O(3) quantum rotors on the hyperkagome lattice

Each site of the infinite hyperkagome lattice (corner-sharing triangles in three dimensions) has a unit vector n with 3 components, whose squared angular momentum L² has levels l(l + 1). A site has 4 neighbours.
H = ½ Σ L_i² − (1/3) Σ_⟨ij⟩ n_i·n_j.
Bound the ground-state energy per site, e.

Bounds are rounded outwards (lower ones down, upper ones up). Gaps come from the printed bounds.

Write the coupling as −(2/3)n·γn, where the matrix γ has 1/4 on bonds. Then −1 ≤ γ ≤ 1, and dropping L² gives e ≥ −2/3. Next give each bond the share |γ_ij| of its ends' kinetic energy. Its ground state is rotation invariant, and there it is |γ_ij| times the pendulum L² − (4/3) cos θ, with cos θ = n_i·n_j, which is tridiagonal on the zonal harmonics C_l, since cos θ C_l = ((l + 1)C_(l+1) + l C_(l−1))/(2l + 1). Its off-diagonal entries are negative, so putting any positive numbers in place of the C_l bounds it by the least ratio of a row's value to its C_l. Successive ratios C_l/C_(l−1) = 0.203, 0.0856, 0.0497, 1, 1, … give at least −0.271. The shares add up to ½ per site, so e ≥ −0.136.

Completing a square gives L_i² ≥ div F_i − F_i² for any tangent field F_i. For a matrix B = b(γ), let F_i be the part of (Bn)_i tangent to the sphere, and s = n_i·(Bn)_i. Then L_i² ≥ 2(B_ii − s) + s² − (Bn)_i², and s² − 2s ≥ −1. What is left of H is a quadratic form in unit vectors, which its extreme eigenvalue bounds, so
e ≥ tr b − 1/2 − ½ max(b² + (4/3)γ),
with the trace taken per site and the maximum over −1 ≤ γ ≤ 1. Closed walks give tr γ² = 4/4² = 1/4, tr γ³ = 4/4³ = 1/16, tr γ⁴ = 28/4⁴, tr γ⁵ = 60/4⁵ and tr γ⁶ = 260/4⁶, while tr γ = 0.
b = 1.237 − 0.539γ has tr b = 1.237 and b² + (4/3)γ = 1.530169 − (229/1500000)γ + 0.290521γ² ≤ 1.8209, so e ≥ −0.174.
b = 1.243 − 0.579γ − 0.188γ² has tr b = 1.196 and b² + (4/3)γ = 1.545049 − (159091/1500000)γ − 0.132127γ² + 0.217704γ³ + 0.035344γ⁴ ≤ 1.5601, so e ≥ −0.085.
b = 1.234 − 0.548γ − 0.171γ² − 0.079γ³ has tr b ≈ 1.18631 and b² + (4/3)γ = 1.522756 − (3587/187500)γ − 0.121724γ² − 0.007556γ³ + 0.115825γ⁴ + 0.027018γ⁵ + 0.006241γ⁶ ≤ 1.5236, so e ≥ −0.076.
The spherical model's b = √(4/3 + 0.0695 − (4/3)γ) has tr b ≥ 1.1380 by Gauss quadrature, so e ≥ −0.064.

From above, independent rotors with |ψ|² = exp(κ cos θ) have ⟨cos θ⟩ = m(κ) = coth κ − 1/κ and energy ¼κm − (2/3)m². No κ that was tried goes below 0. Let h = (4/3)γn. The Jastrow state |ψ|² = exp(½β Σ n·h) has, by parts, the energy (¼β − ½)⟨n·h⟩. Take β = 0.92. Given the neighbours, n·h has the mean |h|m(β|h|). As m(x)/x falls, |h| ≤ 4/3, and ⟨h²⟩ ≥ 4/9 by Griffiths' inequality, ⟨n·h⟩ ≥ (1/3)m(92/75) ≥ 0.1243, and e ≤ −0.033. If |ψ|² is the distribution of the directions of correlated Gaussian vectors, the bound is only −0.029.

The table collects the lower bounds, by the degree of b. Gaps to −0.033 are relative to the best trial state's |e|, 0.033.
method | e ≥ | gap | seconds
single bonds | −0.136 | 312% | –
degree 1 | −0.174 | 427% | 0.005
degree 2 | −0.085 | 158% | 0.008
degree 3 | −0.076 | 130% | 0.01
degree 5 | −0.066 | 100% | 0.03
degree 8 | −0.064 | 94% | 0.05
square root | −0.064 | 94% | 0.1
So −0.064 ≤ e ≤ −0.033. Second-order perturbation theory gives −(2 × 1/9)/6 ≈ −0.037, which isn't excluded. Spin waves give −2/3 + 1.102 ≈ 0.44, above a trial state.

With N components, the coupling scaled as N(N − 1), and the better lower bound's gap relative to the size of the upper bound:
N | factor | e ≥ (bonds) | e ≥ (square root) | e ≤ | state | gap
2 | 1/3 | −0.0458 | −0.0292 | −0.0113 | Jastrow | 158%
5 | 10/3 | −0.446 | −0.174 | −0.110 | Gaussian | 58%
9 | 12 | −1.578 | −0.557 | −0.437 | Gaussian | 27%
16 | 40 | −5.228 | −1.751 | −1.531 | Gaussian | 14%
32 | 496/3 | −21.50 | −6.99 | −6.53 | Gaussian | 7.0%